A band-filling lower bound for the Kondo lattice model on the face-centred cubic lattice at n = 1/4

Spin-½ electrons move on an infinite three-dimensional lattice. Each site i also has a localized spin ½, labelled i′. The bond vectors, in the lattice basis, are (1,0,0), (0,1,0), (0,0,1), (1,0,−1), (1,−1,0), (0,1,−1). Each site has twelve bonds.

  H = −Σ_bonds t T_ij + Σ_sites J_K S_i·S_i′,

with T_ij = Σ_σ (c†_iσ c_jσ + h.c.), n_i = n_i↑ + n_i↓ and S_i the spin at i. Here t = 1 and J_K = 4. There are n = 1/4 electrons per site, and e is the ground-state energy per site. How well does Pauli's principle for composite fermions bound e?

Bounds are rounded outwards (lower ones down, upper ones up), and a tiny safety margin can shift even round values. Gaps and percentages come from the printed numbers.

All sites are equivalent, so a ground state averaged over lattice symmetries and spin rotations has ⟨n_iσ⟩ = 1/8. Let F_i = (S_i′·σ)c_i, with σ the Pauli matrices, and y = S_i·S_i′. Summed over spin, c†F = 2y and F†F = (3/4)n_i − 2y. The mean anticommutators are 1 for c and 3/4 − 2⟨y⟩ for F, with no cross term, and ⟨y⟩ ≥ −3/16 makes the latter at most 9/8. For any μ and λ, H − (μ − 3λ/4)N is a quadratic form in (c, F), and each level ε of the hopping matrix gives it the block [[ε − μ, 1 + λ/2], [1 + λ/2, λ]]. Since 0 ≤ A†A ≤ {A, A†} for any sum A of these operators, the matching block of occupations lies between 0 and diag(1, 9/8). Its least energy f is the sum of the negative eigenvalues of that diagonal matrix times the form's block. They solve E² − τE + D = 0, with τ the product's trace and D its determinant. With both spins,
  e ≥ 0.25μ − 0.1875λ + 2 avg f(ε),
where avg is the mean over the levels.

The band is ε = −2 cos k₁ − 2 cos k₂ − 2 cos k₃ − 2 cos(k₁ − k₃) − 2 cos(k₁ − k₂) − 2 cos(k₂ − k₃). Let w sum the products of t over the walks of j steps from the origin to each site. By j:
    1: 1 on (−1,0,0), (−1,0,1), (−1,1,0), (0,−1,0), (0,−1,1), (0,0,−1), (0,0,1), (0,1,−1), (0,1,0), (1,−1,0), (1,0,−1), (1,0,0). Σw² = 12.
    2: 12 on (0,0,0); 4 on 18 sites; 2 on 24 sites; 1 on 12 sites. Σw² = 540.
    3: 48 on (0,0,0); 45 on 12 sites; 24 on 6 sites; 18 on 24 sites; 12 on 12 sites; 9 on 24 sites; 6 on 8 sites; 3 on 48 sites; 1 on 12 sites. Σw² = 42240.
    4: 540 on (0,0,0); 360 on 12 sites; 288 on 6 sites; 204 on 24 sites; 148 on 12 sites; 96 on 24 sites; 72 on 8 sites; 52 on 48 sites; 36 on 6 sites; 24 on 36 sites; 16 on 24 sites; 12 on 24 sites; 6 on 24 sites; 4 on 48 sites; 1 on 12 sites. Σw² = 4038300.
    5: 4320 on (0,0,0); 3520 on 12 sites; 2640 on 6 sites; 2080 on 24 sites; 1600 on 12 sites; 1240 on 24 sites; 960 on 8 sites; 710 on 48 sites; 480 on 6 sites; 405 on 12 sites; 370 on 24 sites; 280 on 24 sites; 220 on 24 sites; 160 on 24 sites; 115 on 48 sites; 100 on 24 sites; 50 on 48 sites; 40 on 12 sites; 30 on 24 sites; 25 on 24 sites; 20 on 24 sites; 10 on 48 sites; 5 on 48 sites; 1 on 12 sites. Σw² = 423550512.
The moment M_j = avg ε^j is (−1)^j w at the start, and M_2j = Σw². These and longer walks give M_1 = 0, M_2 = 12, M_3 = −48, M_4 = 540, M_5 = −4320, M_6 = 42240, M_7 = −403200 and M_8 = 4038300.

A site's |t| add up to 12, so x = ε/12 lies in [−1, 1], and any polynomial p(x) ≤ f there gives a bound. It suffices that p ≤ 0, p ≤ τ and p² − τp + D ≥ 0, which exact root isolation confirms. The mean of x^j is M_j/12^j.
  μ = −4.4, λ = 0.2: τ = ε + 4.625, D = 0.225ε − 0.37125, p = −6.099x² + 1.756x − 0.133, and −1.1375 + 2(−0.133 − 6.099 × 1/12) gives e ≥ −2.4200.
  μ = −6, λ = 0.2: τ = ε + 6.225, D = 0.225ε − 0.01125, p = −3.026x⁴ + 3.635x³ − 1.486x² + 0.237x − 0.013, and −1.5375 + 2(−0.013 − 1.486 × 1/12 + 3.635 × (−1/36) − 3.026 × 5/192) gives e ≥ −2.1708.
  μ = −5.3, λ = 0.3: τ = ε + 5.6375, D = 0.3375ε + 963/3200, p = −3.174x⁶ − 13.56x⁵ − 7.562x⁴ + 8.043x³ − 1.609x² + 0.077x − 0.002, and −221/160 + 2(−0.002 − 1.609 × 1/12 + 8.043 × (−1/36) − 7.562 × 5/192 − 13.56 × (−5/288) − 3.174 × 55/3888) gives e ≥ −2.1131.
For the last, with each entry rounded from its exact value:
ε | τ | D | roots | f | p
−12 | −6.363 | −3.749 | −6.905, 0.543 | −6.905 | −6.907
−9 | −3.363 | −2.737 | −4.040, 0.677 | −4.040 | −4.098
−6 | −0.363 | −1.724 | −1.507, 1.144 | −1.507 | −1.547
−3 | 2.638 | −0.712 | −0.247, 2.884 | −0.247 | −0.265
0 | 5.638 | 0.301 | 0.054, 5.584 | 0 | −0.002
3 | 8.638 | 1.313 | 0.155, 8.483 | 0 | −0.001
6 | 11.638 | 2.326 | 0.203, 11.434 | 0 | −0.306
9 | 14.638 | 3.338 | 0.232, 14.406 | 0 | −3.632
12 | 17.638 | 4.351 | 0.250, 17.387 | 0 | −17.787

Upper bounds come from trial states. Uncorrelated sites, filled at random so as to minimize just the on-site terms, have energy −0.75. A Fermi sea among frozen local spins (a net spin of 0.03 per site) gives e ≤ −1.8269. Separate rods holding 5/12 of the bonds, in matrix-product states of bond dimension 50, give e ≤ −1.4436. A gap is the distance from a lower bound to −1.8269, relative to the energy −0.75 + 1.8269 = 1.0769 gained over the uncorrelated sites.

Higher degrees use longer walks:
highest degree allowed | μ | λ | lower bound | gap | seconds
2 | −4.4 | 0.2 | −2.4200 | 55% | 0.4
4 | −6 | 0.2 | −2.1708 | 32% | 0.4
6 | −5.3 | 0.3 | −2.1131 | 27% | 0.3
8 | −5.3 | 0.32 | −2.1000 | 25% | 0.4
12 | −5.27 | 0.27 | −2.0974 | 25% | 0.7
16 | −5.28 | 0.28 | −2.0914 | 25% | 1
24 | −5.28 | 0.29 | −2.0905 | 24% | 1

Bounding the two parts of H separately gives −1.8040 for the free band (at degree 24) and −0.75 for the on-site term, or −2.5540 together, a gap of 68%. The table's last row closes 64% of that. With λ = 0, which leaves out the identity for F†F, degree 24 gives −2.3109 in place of −2.0905.

Anderson's bound instead spreads one cell of H − μN over equivalent terms of an operator h on the sites 000 001 010 100, numbered from 1, and takes its lowest level over all particle numbers. Sites are named by position, so 100 is the site at (1,0,0). The best weights, at μ = −13.72, round to
  h = −6(T_12 + T_13 + T_14 + T_23 + T_24 + T_34)/6 + 4(S_1·S_1′ + S_2·S_2′ + S_3·S_3′ + S_4·S_4′)/4 + 13.72(n_1 + n_2 + n_3 + n_4)/4.
With 0, 1, 2, … electrons the lowest levels are about 0.000, 0.001, 0.75, 4.39, 8.02, 12.27, 17.08, 22.26, 27.44. The proved minimum gives e ≥ −0.0001 − 13.72 × 0.25 = −3.4301. A separate certificate, not shown, has less rounded coefficients, and its own minimum over all particle numbers gives −3.4295.
Below, J_K varies, and new upper bounds are from mean-field states or uncorrelated sites.
J_K | separate parts | degree 24 | cluster | upper bound
1 | −1.9915 | −1.8254 | −3.0974 | −1.7895
2 | −2.1790 | −1.8868 | −3.2017 | −1.7972
4 | −2.5540 | −2.0905 | −3.4295 | −1.8269
8 | −3.3040 | −2.6611 | −3.9495 | −1.9336
16 | −4.8040 | −4.0369 | −5.1623 | −3.0000
The cluster never beats the degree-24 bound here.

Result: −2.0905 ≤ e ≤ −1.8269, a gap of 24%. The lower bound comes from band filling at degree 24, by a separate certificate that is not shown.